LiB⁷⁺ at a bond length of 0.8, lowest π state: a moment bootstrap for the energy, and which identities to add

An electron moves around two fixed nuclei on the z axis: A, of charge 5, at z = −0.4, and B, of charge 3, at z = 0.4. The boron nucleus is A, not B. The electron's distances are a from A and b from B. E is the lowest level with angular momentum 1 about the z axis. In atomic units, without the constant Coulomb energy between A and B,
  H = −∇²/2 + V, with V = −5/a − 3/b.
A large variational calculation gives E ≈ −6.19211 (computed), and the continuum for this symmetry starts at 0. The task is to prove a lower bound without a basis set.

Use the prolate spheroidal coordinates λ = 5(a + b)/4 and μ = 5(a − b)/4, and let p = λ² − μ², so that λ ≥ 1, −1 ≤ μ ≤ 1 and V = 5μ/p − 20λ/p. The lowest state is unique and has no nodes beyond those that its symmetry forces, so it is χ times a function of λ and μ, where χ = x + iy. As ∇²χ = 0, ∇²(χf) = χΔf, where Δf = ∇²f + 2∇χ·∇f/χ. Then
  |∇λ|² = 25(λ² − 1)/(4p), |∇μ|² = 25(1 − μ²)/(4p), ∇λ·∇μ = 0, Δλ = 25λ/p, Δμ = −25μ/p.

Let ψ be the lowest state, ⟨X⟩ the mean of X with weight |ψ|², and g = ∇ ln(ψ/χ). For any function f, ⟨f(H − E)⟩ = 0, which after integrating by parts reads
  ⟨f|g|²/2 + f(V − E) − Δf/4⟩ = 0.
For any vector field Y, integrating by parts gives
  ⟨Y·g + div Y/2⟩ = 0,
where div includes the weight |χ|², so that div(h∇v) = ∇h·∇v + hΔv. Here Y and ∇f must stay bounded near the charges, have no jumps, and grow at most like a power, so that no boundary term is left. The bootstrap keeps a few of these identities, forgets that they come from a wave function, and allows any probability distribution of the configuration and of g that satisfies them. The bound is the lowest energy of any allowed distribution. An identity that this distribution already satisfies can't improve it alone. One that it violates may not either, if other distributions tie with it. To prove a bound, add the identities with multipliers, so that f and Y become sums. Completing the square in g gives
  ⟨f(V − E) − Δf/4 + div Y/2 − |Y|²/(2f)⟩ ≤ 0, provided that f ≥ 0.
So if the function in these brackets is nowhere negative with E₀ in place of E, then (E − E₀)⟨f⟩ ≥ 0, and E ≥ E₀. “Proved” means that this was verified rigorously for all configurations by Bernstein subdivision. Proved bounds are rounded down, and the gaps and their percentages come from the bounds and E as printed. Limits are for ε → 0⁺, and a vanishing probability can still add to a mean that is large there. The distributions are rounded, so they meet even the kept identities only to within about 3% of their terms.

Each round scans a list of 28 simple identities for single additions, taking each f with its matching Y. It also looks for groups, by adding all the identities up to some degree and, if they gain, dropping the least useful in turn. It sets aside additions that gain too little, are numerically doubtful, or would bring more than 6 new identities or 17 in all. Of the rest it keeps the one with the largest estimate of ln(old gap/new gap)/(n + 1), even if another has a better bound. Here n is the number of identities added, and the gap is to the computed E. Any other additions shown are picked afterwards, and only if their bounds are worse and don't nearly tie. The tests on the distributions also come afterwards, and play no part in the choice.

Start with (1) and (2):
  (1) f = 1: ⟨|g|²⟩/2 + 5⟨μ/p⟩ − 20⟨λ/p⟩ − E = 0.
  (2) Y = ∇λ: ⟨∇λ·g⟩ + 25⟨λ/p⟩/2 = 0.
With f = 1 and Y = 2∇λ, E ≥ −12.5 is proved, which leaves a gap of 6.3 to the computed E.
The allowed distribution with the lowest energy is about this one (computed), which no wave function has:
  probability 1 at λ = 1/ε + 1, μ = 0 (far away, in the midplane), with g = −2∇λ
  probability 2ε at λ = 1, μ = ε − 1 (at A), with g = −2∇λ

Round 1. Some of the candidate identities, tested on this distribution with E = −12.5:
  (3) Y = μ∇μ: ⟨μ∇μ·g⟩ + 25⟨1/p⟩/8 − 125⟨μ²/p⟩/8 = 0.
    Here the left side is 0 + 3.1 − 15.6 ≈ −12.5.
  (4) Y = μ∇λ: ⟨μ∇λ·g⟩ + 25⟨λμ/p⟩/2 = 0.
    Here the left side is 0 − 12.5 ≈ −12.5.
  (5) Y = ∇μ: ⟨∇μ·g⟩ − 25⟨μ/p⟩/2 = 0.
    Here the left side is 0 + 12.5 ≈ 12.5.
Adding identities to those kept so far would give (computed):
  (3): E ≥ −6.8
  (4): no gain (meaning under about 1% of what is left to gain)
  (5): E ≥ −8.0
Keep (3). With f = 1 and Y = 1.4∇λ − 0.8μ∇μ, E ≥ −6.85 is proved, which leaves a gap of 0.66.
The allowed distribution with the lowest energy is about this one (computed), which no wave function has:
  probability 1 at λ = 1.93, μ = −0.51 (0.57 from A), with g = −1.4∇λ − 0.41∇μ

Round 2. Some of the candidate identities, tested on this distribution with E = −6.85:
  (6) f = μ²: ⟨μ²|g|²⟩/2 − 25⟨1/p⟩/8 + 125⟨μ²/p⟩/8 − 20⟨λμ²/p⟩ + 5⟨μ³/p⟩ − E⟨μ²⟩ = 0.
    Here the left side is 1.28 − 0.90 + 1.17 − 2.90 − 0.19 + 1.78 ≈ 0.24.
  (7) Y = μ²∇λ: ⟨μ²∇λ·g⟩ + 25⟨λμ²/p⟩/2 = 0.
    Here the left side is −1.79 + 1.81 ≈ 0.02.
  (8) f = λ: ⟨λ|g|²⟩/2 − 25⟨λ/p⟩/4 − 20⟨λ²/p⟩ + 5⟨λμ/p⟩ − E⟨λ⟩ = 0.
    Here the left side is 9.5 − 3.5 − 21.5 − 1.4 + 13.2 ≈ −3.7.
  (9) Y = λ∇λ: ⟨λ∇λ·g⟩ + 125⟨λ²/p⟩/8 − 25⟨1/p⟩/8 = 0.
    Here the left side is −13.3 + 16.8 − 0.9 ≈ 2.6.
  (10) f = μ: ⟨μ|g|²⟩/2 + 25⟨μ/p⟩/4 − 20⟨λμ/p⟩ + 5⟨μ²/p⟩ − E⟨μ⟩ = 0.
    Here the left side is −2.51 − 0.92 + 5.68 + 0.38 − 3.49 ≈ −0.86.
  (4) as above.
    Here the left side is 3.51 − 3.55 ≈ −0.04.
  (5) as above.
    Here the left side is −0.55 + 1.84 ≈ 1.29.
Adding identities to those kept so far would give (computed):
  (6) and (7): E ≥ −6.77
  (8) and (9): E ≥ −6.83
  (4) and (10): E ≥ −6.48
  (5): E ≥ −6.33
Keep (5). With f = 1 and Y = 1.32∇λ + (0.44 − 0.39μ)∇μ, E ≥ −6.332 is proved, which leaves a gap of 0.14.
The allowed distribution with the lowest energy is about this one (computed), which no wave function has:
  probability 0.9 at λ = 2.01, μ = −0.4 (0.64 from A), with g = −1.32∇λ − 0.596∇μ
  probability 0.1 at λ = 2, μ = 1 (on the axis, 0.40 from B), with g = −1.32∇λ − 0.05∇μ

Round 3. Some of the candidate identities, tested on this distribution with E = −6.332:
  (10) as above.
    Here the left side is −1.08 − 0.37 + 2.40 + 0.35 − 1.65 ≈ −0.35.
  (4) as above.
    Here the left side is 1.50 − 1.50 ≈ 0.00.
  (8) as above.
    Here the left side is 9.2 − 3.3 − 21.4 − 0.6 + 12.7 ≈ −3.4.
  (9) as above.
    Here the left side is −13.3 + 16.7 − 0.8 ≈ 2.6.
  (11) Y = λ∇μ: ⟨λ∇μ·g⟩ − 25⟨λμ/p⟩/2 = 0.
    Here the left side is −1.46 + 1.50 ≈ 0.04.
  (12) Y = μ²∇μ: ⟨μ²∇μ·g⟩ + 25⟨μ/p⟩/4 − 75⟨μ³/p⟩/4 = 0.
    Here the left side is −0.116 − 0.372 − 0.347 ≈ −0.835.
Adding identities to those kept so far would give (computed):
  (4) and (10): E ≥ −6.294
  (8) and (9): E ≥ −6.306
  (4): no gain
  (11): no gain
  (12): E ≥ −6.287
Keep (12). With f = 1 and Y = 1.32∇λ + (0.45 − 0.378μ − 0.07μ²)∇μ, E ≥ −6.289 is proved, which leaves a gap of 0.097.
The allowed distribution with the lowest energy is about this one (computed), which no wave function has:
  probability 0.56 at λ = 2.02, μ = −0.58 (0.58 from A), with g = −1.32∇λ − 0.646∇μ
  probability 0.44 at λ = 2.02, μ = 0.34 (0.67 from B), with g = −1.32∇λ − 0.31∇μ

Round 4. Some of the candidate identities, tested on this distribution with E = −6.289:
  (9) as above.
    Here the left side is −13.4 + 16.6 − 0.8 ≈ 2.4.
  (13) f = λ²: ⟨λ²|g|²⟩/2 + 25⟨1/p⟩/8 − 125⟨λ²/p⟩/8 − 20⟨λ³/p⟩ + 5⟨λ²μ/p⟩ − E⟨λ²⟩ = 0.
    Here the left side is 18.5 + 0.8 − 16.6 − 43.0 − 1.0 + 25.7 ≈ −15.6.
  (11) as above.
    Here the left side is −1.19 + 1.24 ≈ 0.05.
  (6) as above.
    Here the left side is 1.11 − 0.81 + 0.99 − 2.55 − 0.12 + 1.50 ≈ 0.12.
  (10) as above.
    Here the left side is −0.89 − 0.31 + 1.98 + 0.32 − 1.10 ≈ 0.00.
  (4) as above.
    Here the left side is 1.25 − 1.24 ≈ 0.01.
Adding identities to those kept so far would give (computed):
  (11): no gain
  (4) and (10): no gain
  (6), (9) and (13): E ≥ −6.206
Keep (6), (9) and (13). Leaving one of them out would give, for example (computed):
  (9) and (13) alone: E ≥ −6.216
  (6) and (13) alone: no gain
With f = 1 + 0.0065λ² + 0.01μ² and Y = (1.205 + 0.076λ)∇λ + (0.461 − 0.369μ − 0.06μ²)∇μ, E ≥ −6.2068 is proved, which leaves a gap of 0.015.
The allowed distribution with the lowest energy is about this one (computed), which no wave function has:
  probability 0.377 at λ = 3.3, μ = −0.44 (1.1 from A), with g = −1.36∇λ − 0.57∇μ
  probability 0.35 at λ = 1.74, μ = −0.51 (0.49 from A), with g = −1.31∇λ − 0.62∇μ
  probability 0.25 at λ = 1.58, μ = 0.39 (0.48 from B), with g = −1.3∇λ − 0.3∇μ
  probability 0.023 at λ = 1.8, μ = −1 (on the axis, 0.32 from A), with g = −1.3∇λ − 0.747∇μ

Round 5. Some of the candidate identities, tested on this distribution with E = −6.2068:
  (14) Y = λ²∇μ: ⟨λ²∇μ·g⟩ − 25⟨λ²μ/p⟩/2 = 0.
    Here the left side is −2.62 + 3.67 ≈ 1.05.
  (4) as above.
    Here the left side is 2.06 − 1.45 ≈ 0.61.
  (15) Y = λμ∇μ: ⟨λμ∇μ·g⟩ + 25⟨λ/p⟩/8 − 125⟨λμ²/p⟩/8 = 0.
    Here the left side is 0.36 + 1.64 − 1.94 ≈ 0.06.
Adding identities to those kept so far would give (computed):
  (14): E ≥ −6.2039
  (4): E ≥ −6.2040
  (15): E ≥ −6.2060
Keep (14). With f = 1 + 0.0077λ² + 0.006μ² and Y = (1.1939 + 0.085λ)∇λ + (0.4536 − 0.371μ + 0.003λ² − 0.062μ²)∇μ, E ≥ −6.2043 is proved, which leaves a gap of 0.012.
The allowed distribution with the lowest energy is about this one (computed), which no wave function has:
  probability 0.326 at λ = 1.65, μ = −0.57 (0.43 from A), with g = −1.3∇λ − 0.638∇μ
  probability 0.25 at λ = 1.63, μ = 0.36 (0.51 from B), with g = −1.3∇λ − 0.31∇μ
  probability 0.21 at λ = 3.19, μ = −0.47 (1.1 from A), with g = −1.36∇λ − 0.597∇μ
  probability 0.19 at λ = 3.19, μ = 0.27 (1.2 from B), with g = −1.36∇λ − 0.35∇μ
  probability 0.024 at λ = 3.1, μ = −1 (on the axis, 0.84 from A), with g = −1.35∇λ − 0.733∇μ

Round 6. Some of the candidate identities, tested on this distribution with E = −6.2043:
  (8) as above.
    Here the left side is 10.9 − 3.3 − 21.3 − 0.5 + 14.2 ≈ 0.0.
  (11) as above.
    Here the left side is −1.19 + 1.17 ≈ −0.02.
  (16) f = λ³: ⟨λ³|g|²⟩/2 + 75⟨λ/p⟩/8 − 225⟨λ³/p⟩/8 − 20⟨λ⁴/p⟩ + 5⟨λ³μ/p⟩ − E⟨λ³⟩ = 0.
    Here the left side is 84 + 5 − 68 − 122 − 2 + 101 ≈ −2.
  (17) Y = λ³∇λ: ⟨λ³∇λ·g⟩ + 175⟨λ⁴/p⟩/8 − 75⟨λ²/p⟩/8 = 0.
    Here the left side is −121 + 133 − 10 ≈ 2.
  (7) as above.
    Here the left side is −1.46 + 1.52 ≈ 0.06.
  (18) Y = λ²∇λ: ⟨λ²∇λ·g⟩ + 75⟨λ³/p⟩/4 − 25⟨λ/p⟩/4 = 0.
    Here the left side is −42.3 + 45.3 − 3.3 ≈ −0.3.
  (10) as above.
    Here the left side is −0.85 − 0.31 + 1.88 + 0.33 − 1.04 ≈ 0.01.
  (4) as above.
    Here the left side is 1.19 − 1.17 ≈ 0.02.
Adding identities to those kept so far would give (computed):
  (7): E ≥ −6.2032
  (8), (11), (16), (17) and (18): E ≥ −6.2001
  (4) and (10): E ≥ −6.2037
  (4): no gain
  (11): no gain
Keep (8), (11), (16), (17) and (18). Leaving one of them out would give, for example (computed):
  (8), (11), (16) and (17) alone: no gain
  (8), (11), (16) and (18) alone: E ≥ −6.2035
With f = 1 + 0.43λ − 0.152λ² + 0.004μ² + 0.01704λ³ and Y = (1.34234 + 0.5471λ − 0.2λ² + 0.024λ³)∇λ + (0.5127 + 0.1λ − 0.4984μ − 0.021λ² − 0.083μ²)∇μ, E ≥ −6.2003 is proved, which leaves a gap of 0.0082.
One more round was tried, but did not end in a better proved bound.

With 14 identities, the gap is 0.13% of the first one, and 0.13% of the binding energy.